Consistent marginals for the spin-3/2 Heisenberg chain with single-ion anisotropy and a Dzyaloshinskii–Moriya term

Each site n ∈ ℤ has a spin Sₙ of length 3/2 (ħ = 1), and

H = Σₙ [Sₙ·Sₙ₊₁ + 0.25 (Sᶻₙ)² + 0.5 (SᶻₙSˣₙ₊₁ − SˣₙSᶻₙ₊₁)].

Bound the ground-state energy per site, e, by requiring a cluster's density matrix to look translation invariant.

Gaps and percentages come from the printed, rounded numbers, unless stated otherwise.

On S₁S₂S₃, sharing each term equally among its copies gives

K = (1/2) (S₁·S₂ + S₂·S₃) + (1/12) [(Sᶻ₁)² + (Sᶻ₂)² + (Sᶻ₃)²] + (1/4) (Sᶻ₁Sˣ₂ − Sˣ₁Sᶻ₂ + Sᶻ₂Sˣ₃ − Sˣ₂Sᶻ₃),

whose translates add up to H. The lowest of the 64 levels of K is −2.99395. So e ≥ −2.9940 (bounds are verified and rounded outwards). Averaged over translations, the true state has the same reduced density matrix (marginal) on S₁S₂ and S₂S₃, and minimizing ⟨K⟩ under that condition raises the bound to −2.9334. To see what matters, each row below requires one more operator to have the same mean on all its copies in the cluster. Each was picked for its gain and simplicity, from up to 13 tried at that step.

operator | copies' means in the previous optimal density matrix | e ≥ | part of the full gain so far | lost if only this row is dropped (from unrounded values)
SᶻₙSˣₙ₊₁ | −0.59, −0.24 | −2.9694 | 41% | 91%
SᶻₙSˣₙ₊₁ − SˣₙSᶻₙ₊₁ | −0.49, −0.93 | −2.9498 | 73% | 25%
(Sᶻₙ)² | 0.81, 1.09, 0.81 | −2.93871 | 91% | 26%
(Sˣₙ)² | 1.52, 1.37, 1.52 | −2.9339 | 99% | 8%

The multipliers of these conditions add terms that cancel between translates. Rounded, they give the certificate

K′ = 0.5 S₁·S₂ + 0.5 S₂·S₃ + 0.04 (Sᶻ₁)² + 0.17 (Sᶻ₂)² + 0.04 (Sᶻ₃)² + 0.33 (Sᶻ₁Sˣ₂ − Sˣ₁Sᶻ₂) + 0.17 (Sᶻ₂Sˣ₃ − Sˣ₂Sᶻ₃) − 0.15 Sᶻ₁Sˣ₂ + 0.15 Sᶻ₂Sˣ₃ + 0.03 (Sˣ₁)² − 0.06 (Sˣ₂)² + 0.03 (Sˣ₃)².

The lowest of the 64 levels of K′ is −2.93461. So e ≥ −2.9347. The last row's −2.9339 uses the multipliers before rounding, and the full −2.9334 uses all the conditions, in separate certificates.

Matrix-product states of bond dimension χ give e ≤ −2.515 (χ = 2), −2.644 (χ = 4), −2.736 (χ = 8), −2.750 (χ = 16) and −2.753 (χ = 32). The best product state found has −2.162, so the correlation energy is about 0.591. The table's three lower bounds impose no condition, equal means for the terms of H, and equal marginals. The gap from the third to −2.753 is given relative to the correlation energy.

cluster | states | no condition | terms of H | marginals | gap | time
S₁S₂ | 16 | −3.745 | −3.745 | −3.733 | 166% | 0.3 s
S₁S₂S₃ | 64 | −2.9940 | −2.992 | −2.9334 | 31% | 0.04 s
S₁…S₄ | 256 | −3.005 | −2.941 | −2.925 | 29% | 4 s

Hence −2.925 ≤ e ≤ −2.753. The lower bound comes from the marginals on S₁…S₄, by a separate certificate that is not printed. On S₁…S₄, operators outside H close 9% of the gap left at −2.941.

uncertified mean | optimum on 3 spins | on 4 | trial state
Sₙ·Sₙ₊₁ | −2.783 | −2.785 | −2.615
(Sᶻₙ)² | 1.186 | 1.260 | 1.187
SᶻₙSˣₙ₊₁ − SˣₙSᶻₙ₊₁ | −0.894 | −0.909 | −0.869
SᶻₙSˣₙ₊₁ | −0.447 | −0.454 | −0.435
(Sˣₙ)² | 1.331 | 1.260 | 1.399

The optimum has entropy 2.00 bits on S₁S₂S₃ but 2.32 on S₁S₂, a drop that no translation-invariant state can have. On S₁…S₄ the drop is 2.0 bits.

With coefficient g on O = SᶻₙSˣₙ₊₁ − SˣₙSᶻₙ₊₁, equal marginals within S₁S₂S₃ and freshly optimized trial states with χ ≤ 16 give:

g | e ≥ | e ≤ | product state | gap | ⟨O⟩ at the optimum | in the trial state
0.25 | −2.770 | −2.609 | −2.070 | 30% | −0.412 | −0.312
0.5 | −2.9334 | −2.750 | −2.162 | 31% | −0.894 | −0.866
0.75 | −3.216 | −3.027 | −2.449 | 33% | −1.351 | −1.314
1 | −3.602 | −3.395 | −2.815 | 36% | −1.722 | −1.614
1.5 | −4.570 | −4.293 | −3.686 | 46% | −2.086 | −2.038